A ground-state bootstrap for a spin-½ chain of period two with XXX, ZYY, X and Z terms

Each cell n ∈ ℤ has two spins ½, with Pauli matrices (Xₙ, Yₙ, Zₙ) and (X′ₙ, Y′ₙ, Z′ₙ), and

H = Σₙ [−X′ₙXₙ₊₁X′ₙ₊₁ − 2 ZₙY′ₙYₙ₊₁ + 0.5 X′ₙ + Z′ₙ].

Without a trial state, bound ⟨XₙZ′ₙ⟩ and the energy per cell, e, in every translation-invariant ground state.

Bounds are rounded outwards (lower ones down, upper ones up). Widths and percentages come from the printed bounds.

A ground state is stationary and no local operator A can lower its energy, so ⟨[H, A]⟩ = 0 and ⟨A†[H, A]⟩ ≥ 0. For example,

[H, Xₙ] = 2i(2Zₙ₋₁Y′ₙ₋₁Zₙ − 2YₙY′ₙYₙ₊₁),
[H, Zₙ] = 2i(−2Zₙ₋₁Y′ₙ₋₁Xₙ + X′ₙ₋₁YₙX′ₙ),
[H, X′ₙ] = 2i(Y′ₙ + 2ZₙZ′ₙYₙ₊₁),
[H, Z′ₙ] = 2i(−0.5Y′ₙ + X′ₙ₋₁XₙY′ₙ − 2ZₙX′ₙYₙ₊₁ + Y′ₙXₙ₊₁X′ₙ₊₁).

A semidefinite program over locally translation-invariant density matrices on five spins (ordered 1, 1′, 2, …) gives only ⟨XₙZ′ₙ⟩ ≥ −1. Each line adds one equation, or the real part of one inequality, rescaled and with its strings translated to the origin. It was picked for its gain and brevity, from up to 12 violated ones tried at that step. Its value at the previous optimum and the program's new bound follow.
- A = X₁Y′₁: ⟨2X₁X′₁ − X₁Z′₁ + 4Y₁Y₂ + 2X′₁Z′₂ + 2X₁Z′₁X₂X′₂ − 4Z₁Y′₁Z₂Y′₂⟩ = 0 (was 1.00), and still ⟨XₙZ′ₙ⟩ ≥ −1.
- A = Y₁Z₂: ⟨Y₁X′₁Y₂X′₂ − X′₁Z₂X′₂Z₃⟩ = 0 (was 0.25), and now ⟨XₙZ′ₙ⟩ ≥ −0.988.
- A = 2X′₁ − iY′₁ − X₁X′₁: ⟨4X₁ − X′₁ − 12Z′₁ + 8X₁Z′₁ + 20Z₁Y′₁Y₂ + 4X′₁X₂X′₂⟩ ≥ 8 (was −7.90), and now ⟨XₙZ′ₙ⟩ ≥ −0.986.
- A = Y₁X′₁Z₂: ⟨2X₁Z′₁X₂ + Y₁Y′₁Z₂ + Y₁Y₂X′₂ − X′₁Z₂Z₃⟩ = 0 (was −1.92), and now ⟨XₙZ′ₙ⟩ ≥ −0.901.

Starting afresh from ⟨XₙZ′ₙ⟩ ≤ 1:
- A = X₁Y′₁: ⟨2X₁X′₁ − X₁Z′₁ + 4Y₁Y₂ + 2X′₁Z′₂ + 2X₁Z′₁X₂X′₂ − 4Z₁Y′₁Z₂Y′₂⟩ = 0 (was −1.00), and still ⟨XₙZ′ₙ⟩ ≤ 1.
- A = Y₁Z₂: ⟨Y₁X′₁Y₂X′₂ − X′₁Z₂X′₂Z₃⟩ = 0 (was −0.25), and now ⟨XₙZ′ₙ⟩ ≤ 0.995.
- A = Y₁X′₁ − 2iY₁Y′₁ − Z₁Y′₁: ⟨4X₁ + 5X′₁ + 12Z′₁ + 4X₁X′₁ + 8X₁Z′₁ − 20Z₁Y′₁Y₂ − 12X′₁X₂X′₂ − 8X₁X′₁X₂X′₂⟩ ≤ −8 (was 8.35), and now ⟨XₙZ′ₙ⟩ ≤ 0.993.
- A = Y₁X′₁Z₂: ⟨2X₁Z′₁X₂ + Y₁Y′₁Z₂ + Y₁Y₂X′₂ − X′₁Z₂Z₃⟩ = 0 (was −1.95), and now ⟨XₙZ′ₙ⟩ ≤ 0.908.

Starting afresh from e ≤ 2.748:
- A = X′₁X₂ − 2iY′₁X₂ − Z′₁X₂: ⟨7X′₁ + 11Z′₁ − 8X₁X′₁ − 8X′₁X₂ − 40Z₁Y′₁Y₂ − 20X′₁X₂X′₂ − 2X′₁X₂Z′₂ − 2Z′₁X₂X′₂ − 16X′₁Z₂Y′₂Y₃ − 16Z′₁Z₂Y′₂Y₃⟩ ≤ −12 (was 71.24), and now e ≤ 0.906.
- A = X′₁X₂ − 2iY′₁X₂ + 2Z′₁X₂: ⟨X′₁ + 2Z′₁ + 4X₁X′₁ + 4X′₁X₂ − 13Z₁Y′₁Y₂ − 8X′₁X₂X′₂ + X′₁X₂Z′₂ + Z′₁X₂X′₂ + 8X′₁Z₂Y′₂Y₃ − 4Z′₁Z₂Y′₂Y₃⟩ ≤ 0 (was 16.24), and now e ≤ 0.468.
- A = 2X′₁ − 2iY′₁ + X₁X′₁: ⟨4X₁ + 2X′₁ + 9Z′₁ + 4X₁Z′₁ − 10Z₁Y′₁Y₂ − 8X′₁X₂X′₂⟩ ≤ −8 (was 8.36), and now e ≤ −0.280.

The state may be averaged over complex conjugation and over the Pauli strings that commute with H, which settles many equations. With the remaining ones that fit the window (for single strings A within it), and the inequalities of all A on k adjacent spins, the bounds are as follows. Widths are those of e, relative to the estimate |e| ≈ 2.70776 from the trial state below.

spins | k | equations | ⟨XₙZ′ₙ⟩ | e | width / |e| | time
4 | 1 | 4 | −0.916 to 0.977 | −3.185 to −0.944 | 83% | 0.08 s
5 | 2 | 21 | −0.767 to 0.820 | −2.7437 to −1.040 | 63% | 0.3 s
6 | 3 | 89 | −0.212 to 0.096 | −2.738 to −2.551 | 6.9% | 9 s

A matrix-product state of bond dimension 32 has ⟨XₙZ′ₙ⟩ = −0.1104 and proves e ≤ −2.70776. On five spins:

conditions | ⟨XₙZ′ₙ⟩
equations only | −0.988 to 0.992
equations, k = 1 | −0.836 to 0.864
equations, k = 2 | −0.767 to 0.820
e ≤ −2.70776 only | −0.377 to 0.270
equations, k = 2, e ≤ −2.70776 | −0.277 to 0.204

The interval from commutators, of width 1.587, is 2.5 times wider than the one from the trial energy, of width 0.647. On five spins positivity alone gives e ≥ −2.7474, and commutators raise that to −2.7437, closing about 9% of its gap to −2.70776. Without a trial state, the best bounds are −0.212 ≤ ⟨XₙZ′ₙ⟩ ≤ 0.096 and −2.738 ≤ e ≤ −2.551. They come from the first table's row for six spins. The programs' certificates are not printed.